Glauber dynamics of the Ising ferromagnet in a field on the anisotropic triangular lattice

Every site of the anisotropic triangular lattice (each site has 4 slanted bonds and 2 horizontal bonds) has a spin + or −. A configuration's weight has a factor 6/5 per slanted bond with equal spins, 5/3 per horizontal bond with equal spins and 3 per +. At rate 1 each site is redrawn given the rest. Bound the generator's least nonzero decay rate Δ, for all large periodic systems whose sides are multiples of 6 cells.

All bounds and ranges are rounded outwards (lower limits down, upper ones up). The percentage width comes from the printed bounds.

Dobrushin's bound. A one-site difference between two coupled copies heals at rate 1. It spreads to a neighbour no faster than its influence, the total variation by which it changes that neighbour's law. So Δ ≥ 1 − Σ influence. Throughout, outside neighbours are treated as independent, even if shared or adjacent, which only adds cases. A site's law, as one neighbour (the partner) changes, with one row for each value of its odds:
other neighbours | odds +:− without the partner | P(+) if the partner is +, − | influence (decimals rounded up)
slanted bond (largest only):
slanted +++, horizontal −− | 5832:3125 | 34992/50617, 972/1597 | 0.0827
slanted ++−, horizontal +− | 18:5 | 108/133, 3/4 | 33/532
slanted ++−, horizontal −− | 162:125 | 972/1597, 27/52 | 0.0895
slanted +−−, horizontal +− | 5:2 | 3/4, 25/37 | 11/148
slanted +−−, horizontal −− | 9:10 | 27/52, 3/7 | 33/364
slanted −−−, horizontal ++ | 3125:648 | 625/733, 15625/19513 | 0.0520
slanted −−−, horizontal +− | 125:72 | 25/37, 625/1057 | 0.0844
slanted −−−, horizontal −− | 5:8 | 3/7, 25/73 | 44/511
horizontal bond (largest only):
slanted ++++, horizontal − | 11664:3125 | 3888/4513, 34992/50617 | 0.1703
slanted +++−, horizontal − | 324:125 | 108/133, 972/1597 | 0.2034
slanted ++−−, horizontal + | 5:1 | 25/28, 3/4 | 1/7
slanted ++−−, horizontal − | 9:5 | 3/4, 27/52 | 3/13
slanted +−−−, horizontal + | 125:36 | 625/733, 25/37 | 0.1770
slanted +−−−, horizontal − | 5:4 | 25/37, 3/7 | 64/259
slanted −−−−, horizontal + | 3125:1296 | 15625/19513, 625/1057 | 0.2095
slanted −−−−, horizontal − | 125:144 | 625/1057, 25/73 | 0.2489
With the largest influences rounded up, 1 − (4·33/364 + 2·0.2489) gives Δ ≥ 0.139.

Pairs. Minus the generator is a sum H of projectors hₓ = 1 − (conditional average over site x), which commute unless adjacent, so H² ≥ H + Σ{h,h′} over bonds. Also {h,h′} ≥ −c(h + h′), with c the two sites' maximal correlation given the rest. The largest distinct values:
bond | their odds without each other | joint weights | c²
slanted | 9:10, 9:10 | [[81,75], [75,100]] | 2475²/(156·175·156·175) = 1089/132496
horizontal | 125:144, 125:144 | [[15625,10800], [10800,20736]] | 0.06192
So the largest c on each bond equals the largest influence, and this gains nothing on Dobrushin.

The coefficient of h may depend on the other sites, which h leaves alone. An exact check shows {h,h′} + ah + a′h′ ≥ 0 with these a, listed by the site's odds without its partner, for partner +, −:
slanted bond: 72:5 → 0.06, −0.01; 648:125 → 0.08, 0; 5832:3125 → 0.15, −0.01; 162:125 → 0.19, −0.01; 125:18 → 0.05, 0; 3125:648 → 0.07, 0; 125:72 → 0.15, 0; 10:1 → 0.06, −0.01; 18:5 → 0.09, 0; 5:2 → 0.12, 0; 9:10 → 0.23, 0; 5:8 → 0.27, 0.02
horizontal bond: 1296:125 → 0.18, −0.02; 11664:3125 → 0.31, −0.01; 3125:1296 → 0.29, 0.08; 36:5 → 0.21, −0.01; 324:125 → 0.34, 0.02; 125:36 → 0.26, 0.04; 125:144 → 0.51, 0.25; 5:1 → 0.25, −0.01; 9:5 → 0.37, 0.08; 5:4 → 0.41, 0.16
Over its bonds, a site's a add up, for example, to 4·0.08 − 0.02 + 0.31 = 0.61 amid slanted ++++, horizontal +−; 0 + 3·0.09 − 0.01 + 0.34 = 0.6 amid slanted +++−, horizontal +−; 2·0.05 − 2·0.01 + 2·0.25 = 0.58 amid slanted ++−−, horizontal ++; 2·0 + 2·0.12 − 0.01 + 0.37 = 0.6 amid slanted ++−−, horizontal +−; −0.01 + 3·0.19 + 2·0.02 = 0.6 amid slanted +++−, horizontal −−; −2·0.01 + 2·0.23 + 2·0.08 = 0.6 amid slanted ++−−, horizontal −−; 3·0 + 0.07 + 2·0.26 = 0.59 amid slanted +−−−, horizontal ++; 0.15 + 3·0 + 0.04 + 0.41 = 0.6 amid slanted +−−−, horizontal +−. The largest possible sum is 0.61, so Δ ≥ 0.39.

Clusters. A semidefinite program shares the products in H² among the bonds and the connected sets of k sites, so that each set's Σb{h,h′} + Σah is ≥ 0 for every boundary. Then Δ ≥ 1 − Σa, summed over the sets that contain a site.
k | shapes | boundary cases | Δ ≥ (each a constant) | Δ ≥ (each a depends on the neighbours) | unknowns in the latter | seconds
2 | 2 | 133 | 0.139 | 0.432 | 44 | 0.2
3 | 4 | 2394 | 0.172 | 0.521 | 274 | 10
Without the positive products of non-neighbours, k = 3 gives 0.471.

Upper bound. Δ ≤ ⟨H²⟩/⟨H⟩ for any test function. Take Σεₓuₓ, with u = 1, −1 on +, − and ε of one sign. With dₓ = hₓuₓ, the ratio is 1 + 2Σ_bonds Re(ε*ε′)⟨dd′⟩/Σ_sites |ε|²⟨d²⟩. Each average lies between its extremes over all boundary conditions of a surrounding patch:
patch | ⟨d²⟩ | ⟨dd′⟩ slanted | ⟨dd′⟩ horizontal | Δ ≤
10 sites (0.06 s) | 0.266 to 0.494 | −0.0279 to −0.0077 | −0.0721 to −0.0266 | 0.830
14 sites (0.1 s) | 0.27 to 0.41 | −0.0203 to −0.0079 | −0.061 to −0.0269 | 0.792
20 sites (3 s) | 0.275 to 0.319 | −0.0138 to −0.0081 | −0.0423 to −0.0275 | 0.727
Per cell, the last is 1 + (−4·0.0081 − 2·0.0275)/(0.319). So 0.521 ≤ Δ ≤ 0.727, a width of 28% of the upper bound.